A Delsarte–Yudin test of the harmonic frame {0, 1, 3, 7, 8, 10} modulo 14 as a ground state of exp(−2r²) on ℂP⁵

N = 14 pure states of a system with 6 levels act as classical particles. Unit vectors x and y have the distance r = √(1 − |⟨x,y⟩|²). The energy E sums exp(−2r²) over all 91 pairs, and E₀ is its minimum. The candidate is the states with amplitudes ω^(ja)/√6, where ω = exp(2πi/14), a runs over 0, 1, 3, 7, 8, 10, and j = 0, …, 13.

Bounds are rounded outwards (lower ones down, upper ones up). Unlike other decimals, differences from a bound (also as percentages) use its printed value.

Among the a, the differences 1, 2, …, 7 modulo 14 occur 2, 2, 2, 2, 2, 2, 6 times. So |Σ ω^(ja)|² = 0, 8, 0, 8, 0, 8, 0 for j = 1, …, 7, and dividing by 36 gives the squared overlaps.

With t = |⟨x,y⟩|², a pair has f(t) = exp(2t − 2). The zonal polynomials of ℂP⁵ are P₁ = (6t − 1)/5, P₂ = (28t² − 14t + 1)/15, P₃ = (120t³ − 108t² + 24t − 1)/35, … Decimals are calculated from unrounded values, and then rounded.
t | partners n | f | P₁ | P₂ | P₃
0 | 7 | 0.135335 | −1/5 | 1/15 | −1/35
2/9 | 6 | 0.211072 | 1/15 | −59/1215 | 11/1215
So E/N = ½ Σ n f = 1.10689. The candidate's structure factors S_k = 1 + Σ n P_k are S₁ = 0, S₂ = 476/405, S₃ = 346/405, so it's a 1-design. Any configuration's S_k are sums of squares, and for h = Σ c_k P_k,
2E/N = 14c₀ − h(1) + Σ n (f − h) + Σ_(k≥1) c_k S_k.
A bound needs h ≤ f and c₁, c₂, … ≥ 0.

Interpolating f at its own 0, 2/9, 2/9 gives Newton coefficients 0.135335, 0.340816, 0.365978, and h = 0.196011 + 0.36873 P₁ + 0.19606 P₂. It proves E₀/N ≥ 0.9916, and misses the candidate by (c₂S₂)/2 ≈ 0.115.

With S₁ = 0 the 13 partners have the mean t = 4/39, so Jensen's inequality suggests a tangent there. At t = 4/39, f = 0.166149 and f′ = 0.332298, so the tangent is h = 0.18745 + 0.276915 P₁. The slack f − h = (t − 4/39)² f⁽²⁾(ξ)/2 is nonnegative, like every derivative of f. Hence E₀/N ≥ (14c₀ − h(1))/2 ≈ (14 × 0.18745 − 0.4644)/2, and
1.0799 ≤ E₀/N ≤ 1.1069.

These bounds differ by 0.0270, which is 15% of the 0.177 saved over random positions. Of the slack, 42.5% comes from t = 0 and 57.5% from t = 2/9. The candidate is not a ground state: numerical descent reaches a verified E/N ≤ 1.0800, which is below the candidate's E/N by 0.0269, or over 99% of the gap. So 1.0799 ≤ E₀/N ≤ 1.0800.